Necessary and sufficient conditions for the well (1 + r²)/(1 + r)⁸ to bind

In the continuum in three dimensions, H = −∇² − g v(r) (ħ = 1, mass ½), with v(r) = (1 + r²)/(1 + r)⁸. For angular momenta ℓ = 0, 1, 2, 4, 6, 7 and 15, bound the coupling at which the first bound state appears.

Bounds and their coefficients are rounded outwards (lower bounds down, sufficient couplings up). The table of lower bounds and the errors come from the printed numbers.

With t = ln r and λ = ℓ + ½, a sector binds exactly when some w(t), which stands for √r times the radial function, has ∫(w′² + λ²w²) dt < g∫q w² dt, where q = r²v. Hölder's inequality and the sharp Sobolev inequality on the line then require g^p I(p) ≥ C(2λ)^(2p−1), with I(p) = ∫q^p dt and C = p^p Γ(p)²/((p − 1)^(p−1) Γ(2p)) (Glaser–Martin–Grosse–Thirring). p = 1 is Bargmann's condition. Below, y = 1 + r.

I(1) = ∫₁^∞ [1/y⁵ − 3/y⁶ + 4/y⁷ − 2/y⁸] dy = 1/4 − 3/5 + 2/3 − 2/7 = 13/420 ≈ 0.0309524, so g ≥ 840λ/13
I(5/4) = ∫ r^(3/2) (1 + r²)^(5/4)/(1 + r)¹⁰ dr ≈ 0.00919292, so g ≥ 109.79λ^(6/5)
I(3/2) = ∫ r²(1 + r²)^(3/2)/(1 + r)¹² dr ≈ 0.00279366, so g ≥ 128.74λ^(4/3)
I(2) = ∫₁^∞ [1/y⁹ − 7/y¹⁰ + 23/y¹¹ − 45/y¹² + 56/y¹³ − 44/y¹⁴ + 20/y¹⁵ − 4/y¹⁶] dy = 1/8 − 7/9 + 23/10 − 45/11 + 14/3 − 44/13 + 10/7 − 4/15 = 97/360360 ≈ 0.000269175, so g ≥ 140.76λ^(3/2)
I(3) = ∫₁^∞ [1/y¹³ − 11/y¹⁴ + 58/y¹⁵ − 192/y¹⁶ + 441/y¹⁷ − 735/y¹⁸ + 904/y¹⁹ − 818/y²⁰ + 532/y²¹ − 236/y²² + 64/y²³ − 8/y²⁴] dy = 1/12 − 11/13 + 29/7 − 64/5 + 441/16 − 735/17 + 452/9 − 818/19 + 133/5 − 236/21 + 32/11 − 8/23 = 14669/5354228880 ≈ 2.73970×10⁻⁶, so g ≥ 137.99λ^(5/3)
I(4) ≈ 2.96926×10⁻⁸, so g ≥ 130.71λ^(7/4)
I(6) ≈ 3.81395×10⁻¹², so g ≥ 119.36λ^(11/6)
p → ∞ is Hardy's bound. q peaks at r ≈ 0.397, where dq/dr = −2r(−1 + 3r − 2r² + 2r³)/(1 + r)⁹ vanishes, and q ≤ 0.012577 gives g ≥ 79.510λ².

The resulting lower bounds on g are:
ℓ | p = 1 | 5/4 | 3/2 | 2 | 3 | 4 | 6 | ∞
0 | 32.3 | 47.7 | 51.09 | 49.7 | 43.4 | 38.8 | 33.4 | 19.8
1 | 96.9 | 178 | 221 | 258 | 271.22 | 265.7 | 251 | 178
2 | 161 | 329 | 436 | 556 | 635 | 649.68 | 640.3 | 496
4 | 290 | 667 | 956 | 1343 | 1692 | 1817 | 1881.1 | 1610
6 | 420 | 1037 | 1561 | 2332 | 3123 | 3458 | 3691 | 3359
7 | 484 | 1232 | 1890 | 2891 | 3965 | 4442 | 4798 | 4472
15 | 1001 | 2944 | 4975 | 8589 | 13296 | 15826 | 18160 | 19102

As v never rises, the s wave also needs √g ∫√v dr ≥ π/2 (Calogero–Cohn), and ∫√v dr ≈ 0.405806 gives g ≥ 14.9. Martin's s-wave condition is g² ∫v dr ∫r²v dr ≥ 1. Here ∫v dr = 1/5 − 1/3 + 2/7 = 16/105 ≈ 0.152381 and ∫r²v dr = 1/3 − 1 + 7/5 − 1 + 2/7 = 2/105 ≈ 0.0190476, so g ≥ 18.5.

Any trial w gives a sufficient coupling, the left side's integral over the right's. Calogero's has a kink at r = R, and the Sobolev optimizers are smooth.
ℓ = 0: √min(r/R, R/r) with R = 0.39 gives 1/0.016202, or 61.8. √sech(ln(r/0.39)) gives (3π/8)/0.0228882, or 51.48.
ℓ = 1: min(r/R, R/r)^(3/2) with R = 0.4 gives 3/0.0075953, or 395. sech²(3 ln(r/0.39)/4) gives (24/5)/0.01768136, or 271.473.
ℓ = 2: min(r/R, R/r)^(5/2) with R = 0.4 gives 5/0.0048279, or 1036. sech³(5 ln(r/0.4)/6) gives (64/7)/0.0140603, or 650.27.
ℓ = 4: min(r/R, R/r)^(9/2) with R = 0.4 gives 9/0.0027567, or 3265. sech⁵(9 ln(r/0.4)/10) gives (1536/77)/0.0105732, or 1886.7.
ℓ = 6: min(r/R, R/r)^(13/2) with R = 0.4 gives 13/0.0019219, or 6765. sech⁸(13 ln(r/0.4)/16) gives (32768/935)/0.00933319, or 3754.99.
ℓ = 7: min(r/R, R/r)^(15/2) with R = 0.4 gives 15/0.0016684, or 8991. sech⁸(15 ln(r/0.4)/16) gives (98304/2431)/0.00819270, or 4935.9.
ℓ = 15: min(r/R, R/r)^(31/2) with R = 0.4 gives 31/0.00081040, or 38253. sech⁸(31 ln(r/0.4)/16) gives (1015808/12155)/0.00409008, or 20433.

A validated node count gives the true thresholds, and relative errors are measured from the middle of its interval. The table has them for the better upper bound and for the best finite p above. Its last columns share out the latter's loss, unless that is negligible, between the two inequalities, in the true state (uncertified).
ℓ | between | upper bound's error | p | its error | Hölder's share | Sobolev's
0 | 51.329 and 51.330 | 0.29% | 3/2 | 0.47% | 62% | 38%
1 | 271.3920 and 271.3921 | 0.030% | 3 | 0.063% | 70% | 30%
2 | 650.002 and 650.003 | 0.041% | 4 | 0.050% | 57% | 43%
4 | 1884.11 and 1884.12 | 0.14% | 6 | 0.16% | 53% | 47%
6 | 3754.298 and 3754.299 | 0.018% | 6 | 1.7% | 53% | 47%
7 | 4927.92 and 4927.93 | 0.16% | 6 | 2.6% | 53% | 47%
15 | 20041.7 and 20041.8 | 2.0% | 6 | 9.4% | 53% | 47%